Delsarte–Yudin and Cohn–Woo three-point bounds for 30 particles on the sphere S⁶ with the Coulomb repulsion 1/r

N = 30 classical particles lie on the unit sphere in ℝ⁷, and r is the chord between two. The energy E sums 1/r over all 435 pairs, and E₀ is its minimum.

Bounds are rounded outwards (lower ones down, upper ones up). The percentages that pairs and triples leave or close come from the printed bounds.

With t = x·y = 1 − r²/2, a pair has f(t) = 1/(2 − 2t)^(1/2). The zonal polynomials of S⁶ are P₁ = t, P₂ = (7t² − 1)/6, P₃ = (3t³ − t)/2, P₄ = (33t⁴ − 18t² + 1)/16, … By the addition theorem, each structure factor S_k = 1 + (1/15) Σ_pairs P_k(t) is a sum of squares. For h = Σ c_k P_k,
E = 450 c₀ − 15 h(1) + Σ_pairs (f − h) + 15 Σ_(k≥1) c_k S_k,
so E₀ ≥ 450 c₀ − 15 h(1) if h ≤ f and c₁, c₂, … ≥ 0.

Where should h touch f? The uniform moments are ⟨t^j⟩ = 0, 1/7, 0, 1/21, … If S₁ to S_m vanished, a particle's 29 partners would have Σ t^j = 30⟨t^j⟩ − 1 = −1, 23/7, −1, 3/7, … up to j = m. Rule m, the Gauss or Radau quadrature for these sums, puts w partners at each root t of a polynomial. As f's derivatives are nonnegative, its Hermite interpolant there is an h ≤ f. Each has c_k ≥ 0, and proves E₀ ≥ 15 Σ w f. The last column is the rule's own 1 + Σ w P_(m+1)(t), which no real configuration can make negative. All entries are calculated from the unrounded t and w.
m | polynomial | t (w) | f(t) | lower bound | S_(m+1)
1 | 29t + 1 | −1/29 (29) | 0.6952 | 302.4 | −3.8
2 | (t + 1)(49t − 4) | −1 (3.11), 0.082 (25.89) | 0.5000, 0.7379 | 309.86 | −3.1
3 | 77t² + 21t − 8 | −0.486 (10.28), 0.214 (18.72) | 0.5800, 0.7974 | 313.344 | 0.38
At m = 4 the rule needs w = −0.56 at t = −1. Rule 3 has S₅ = 2.2, S₆ = 1.4, S₇ = 0.24, S₈ = 0.91, S₉ = 1.3, and nothing negative up to k = 16, so by duality those degrees add nothing.

For an explicit h of degree 3, round the nodes to −0.5, −0.5, 0.2, 0.2 (doubled where h is tangent). Calculated unrounded and shown to 5 decimals, f's divided differences are
order 0: 0.57735, 0.57735, 0.79057, 0.79057
order 1: 0.19245, 0.3046, 0.49411
order 2: 0.16021, 0.27072
order 3: 0.15787
h = 0.57735 + 0.19245(t + 0.5) + 0.16021(t + 0.5)² + 0.15787(t + 0.5)²(t − 0.2)
= 0.70573 + 0.36056t + 0.28651t² + 0.15787t³
= 0.74666 + 0.41318 P₁ + 0.24558 P₂ + 0.10525 P₃.
Here f − h = (t + 0.5)²(t − 0.2)² f⁽⁴⁾(ξ)/24 ≥ 0, h(1) = 1.5107 and E₀ ≥ 313.33.

Could real particles follow rule 3? Call its shells A, B. The polynomials ℓ_a = Σ ℓ_ak P_k that are 1 on shell a and 0 on the others are 0.3052 − 1.4286 P₁, 0.6948 + 1.4286 P₁. Sums of their products would be uniform averages, so a pair in shell c, at t, would carry 30 Σ ℓ_ak ℓ_bk P_k(t)/n_k − ℓ_a(1)δ_bc − ℓ_b(1)δ_ac triangles with the other sides a and b, where n_k = 1, 7 counts harmonics. The table uses the unrounded t and ℓ.
ab on c | Gram determinant | count
AA on A | 0.06 | 0.787
AB on A | 0.582 | 8.492
BB on A | 0.628 | 10.229
AA on B | 0.582 | 4.663
AB on B | 0.628 | 5.616
BB on B | 0.883 | 12.105
The counts aren't all integers. About one particle, each of its B partners would see others at azimuthal cosines −0.557 (×5.616), 0.176 (×12.105), so (from the unrounded values) their structure factors on S⁵ would start 0, 0, 0.15, 0.88, 2.13, 0.92.

For three distinct particles x, y, z let u = x·y, v = x·z, p = y·z − uv and q = (1 − u²)(1 − v²). The zonal polynomials of the azimuths about x become Q₀ = 1, Q₁ = p, Q₂ = (6p² − q)/5, Q₃ = (8p³ − 3pq)/5, Q₄ = (80p⁴ − 48p²q + 3q²)/35, Q₅ = (24p⁵ − 20p³q + 3pq²)/7, … Averaged over triples, M_k[i, j] = 28⟨u^i v^j Q_k⟩ + ⟨u^(i+j) (1 − u²)^k⟩ is positive semidefinite, by the same addition theorem, and the Gram determinant requires q ≥ p². A semidefinite program adds this up to total degree D, and interval arithmetic verifies its bound.
D | moments | nearest shells t (w) with w > 0.06, uncertified | lower bound | seconds
6 | 22 | −0.49 (10.3), 0.21 (18.7) | no gain | 0.1
8 | 40 | −0.49 (10.3), 0.21 (18.7) | no gain | 0.4
10 | 66 | −0.49 (10.3), 0.21 (18.7) | no gain | 0.7
12 | 101 | −0.49 (10.3), 0.21 (18.7) | no gain | 1.4

The best of 1000 numerical descents has, numerically, 3 kinds of site (18 + 6 + 6), with t from −0.745 to 0.310. Its verified energy gives 313.344 ≤ E₀ ≤ 313.616. Random positions average 331.43, so the correlation energy (the amount that the upper bound saves) is 17.81. Pairs alone leave 1.5% of the correlation energy. Triples close 0% of that at D = 6, 0% at D = 8, 0% at D = 10 and 0% at D = 12, leaving 1.5%.